Grand potential of free fermions on a three-dimensional net with coordination 3 and 7 at T = 1

The infinite net has sites A and B in each cell (r₁,r₂,r₃). The bonds are A–A(0,1,0), A–A(0,0,1), A–B, A–B(−1,0,0), A–B(0,−1,−1) and their translates, where a bare letter means cell 0. Spinless fermions hop with the one-particle matrix h, whose elements are −1 on every bond, at zero chemical potential. With Boltzmann's constant 1, bound W = −T ln 2 − Ω, where Ω is the grand potential per site.

Bounds are rounded outwards (lower ones down, upper ones up), and the gaps between them come from the printed numbers.

Over h's eigenvalues ε, Ω = ⟨ε⟩/2 − T⟨ln 2cosh(ε/2T)⟩. So W is the mean of g(x) = ln cosh((1/2)√x) over the spectrum of x = h². As a sum of T ln(1 + x/ν²) over Matsubara frequencies ν, g has derivatives of alternating sign. The absolute entries of h map the site weights (2, 1) to (11, 6), at most 6 times as much, so x ≤ 36.

Summing the squares in a row of hᵏ gives the diagonal of h²ᵏ.
At A, h²: 7×1² = 7; h⁴: 7² + 2×3² + 4×2² + 16×1² = 99; h⁶: 4×17² + 2×11² + 9² + 4×5² + 6×4² + 10×3² + 11×2² + 16×1² = 1825; h⁸: 99² + 2×62² + 2×48² + 2×38² + 4×31² + 4×26² + 4×24² + 4×23² + 2×13² + 8×9² + 4×8² + 8×7² + 8×6² + 4×5² + 10×4² + 12×3² + 10×2² + 16×1² = 38299.
At B, h²: 3×1² = 3; h⁴: 3² + 2×2² + 14×1² = 31; h⁶: 2×11² + 9² + 6×4² + 6×3² + 7×2² + 24×1² = 525; h⁸: 2×38² + 31² + 4×24² + 4×23² + 2×18² + 4×14² + 2×8² + 4×7² + 6×6² + 8×5² + 10×4² + 14×3² + 10×2² + 24×1² = 10791.

For k = 0, 1, …, the moments mₖ = ⟨xᵏ⟩ begin 1, 5, 65, 1175, 24545, 557255, 13374155, 334059465. The means of (36 − x)xᵏ begin 31, 115, 1165, 17755, 326365, 6687025.

A Gauss, Radau or Lobatto rule replaces the spectrum by a few weighted nodes with the same moments up to order K, fixing none, one or both ends of x's range as nodes. The others are the roots of a polynomial that is orthogonal under the weight which vanishes at those ends. The rule integrates a Hermite interpolant of g, whose remainder has one sign, so rules with a node at 0 give lower bounds and the others upper bounds.
K = 1: Lobatto gives (31/36) g(0) + (5/36) g(36), so W ≥ 0.320.
   Gauss gives g(5), so W ≤ 0.527.
K = 2: Radau gives (8/13) g(0) + (5/13) g(13), so W ≥ 0.437.
   Radau gives (961/1001) g(115/31) + (40/1001) g(36) ≈ 0.390 + 0.092, so W ≤ 0.482.
K = 3: Lobatto gives (763/1398) g(0) + 0.4388 g(233/23) + (11/714) g(36) ≈ 0 + 0.4120 + 0.0356, so W ≥ 0.447.
   Gauss, from the roots of 4x² − 85x + 165, gives 0.8323 g((85 − √4585)/8) + 0.1677 g((85 + √4585)/8) ≈ 0.2071 + 0.2522, so W ≤ 0.460.
K = 4: Radau, from the roots of 11x² − 309x + 1432, gives (301/716) g(0) + 0.4815 g(5.854) + 0.098078 g(22.236) ≈ 0 + 0.2898 + 0.1641, so W ≥ 0.4539.
   Radau, from the roots of 109x² − 1983x + 3260, gives 0.78972 g(1.8276) + 0.204403 g(16.3651) + 0.005879 g(36) ≈ 0.16814 + 0.27531 + 0.01358, so W ≤ 0.4571.
K = 5: Lobatto, from the roots of 1141x² − 28079x + 108292, gives 0.3737918 g(0) + 0.4960220 g(4.788414) + 0.1274382 g(19.82070) + 0.002747965 g(36) ≈ 0 + 0.25160 + 0.19682 + 0.00635, so W ≥ 0.45477.
   Gauss, from the roots of 301x³ − 11219x² + 97912x − 114000, gives 0.70643 g(1.3721) + 0.237941 g(11.1547) + 0.055628 g(24.746) ≈ 0.11481 + 0.24070 + 0.10019, so W ≤ 0.45570.
K = 6: Radau, from the roots of 1520x³ − 67149x² + 789251x − 1941928, gives 0.2958 g(0) + 0.5060856 g(3.335616) + 0.1620575 g(14.59049) + 0.036090 g(26.251) ≈ 0 + 0.186905 + 0.200696 + 0.067653, so W ≥ 0.45525.
   Radau, from the roots of 971488x³ − 32569887x² + 249796261x − 259078100, gives 0.672142 g(1.22596) + 0.2501795 g(9.570374) + 0.07646664 g(22.72944) + 0.001212 g(36) ≈ 0.098134 + 0.224660 + 0.129924 + 0.002799, so W ≤ 0.45552.

Gaps are relative to the last row's midpoint, W ≈ 0.455, and some odd K are skipped.
K | W ≥ | W ≤ | gap/W
6 | 0.45525 | 0.45552 | 0.059%
7 | 0.455319 | 0.455401 | 0.018%
8 | 0.455359 | 0.455384 | 0.0055%
10 | 0.4553689 | 0.4553714 | 0.00055%
12 | 0.45536983 | 0.45537008 | 5.5×10⁻⁵%
These rules and 14 exact moments took 0.2 s. The high-temperature series begins 5/8 − 65/192 + 235/576 − 83453/129024 ≈ 0.04764, with growing terms from the second on. At K = 8, knowing only x ≤ 72 gives W ≤ 0.455392, and having no ceiling W ≤ 0.455401, which multiply the gap by 1.3 and 1.7.

Now reverse the hopping's sign on the A–A(0,0,1) bonds.
At A, h²: 7×1² = 7; h⁴: 7² + 2×2² + 18×1² = 75; h⁶: 4×13² + 9² + 2×7² + 4×3² + 11×2² + 26×1² = 961.
At B, h²: 3×1² = 3; h⁴: 3² + 14×1² = 23; h⁶: 9² + 2×7² + 7×2² + 30×1² = 237.
The moments become 1, 5, 49, 599, 8225, 121255, …, first differing at m₂. With the same K for both models, it takes K = 3 to prove that this lowers Ω, by W ≥ 0.471 against the old bound, W ≤ 0.460.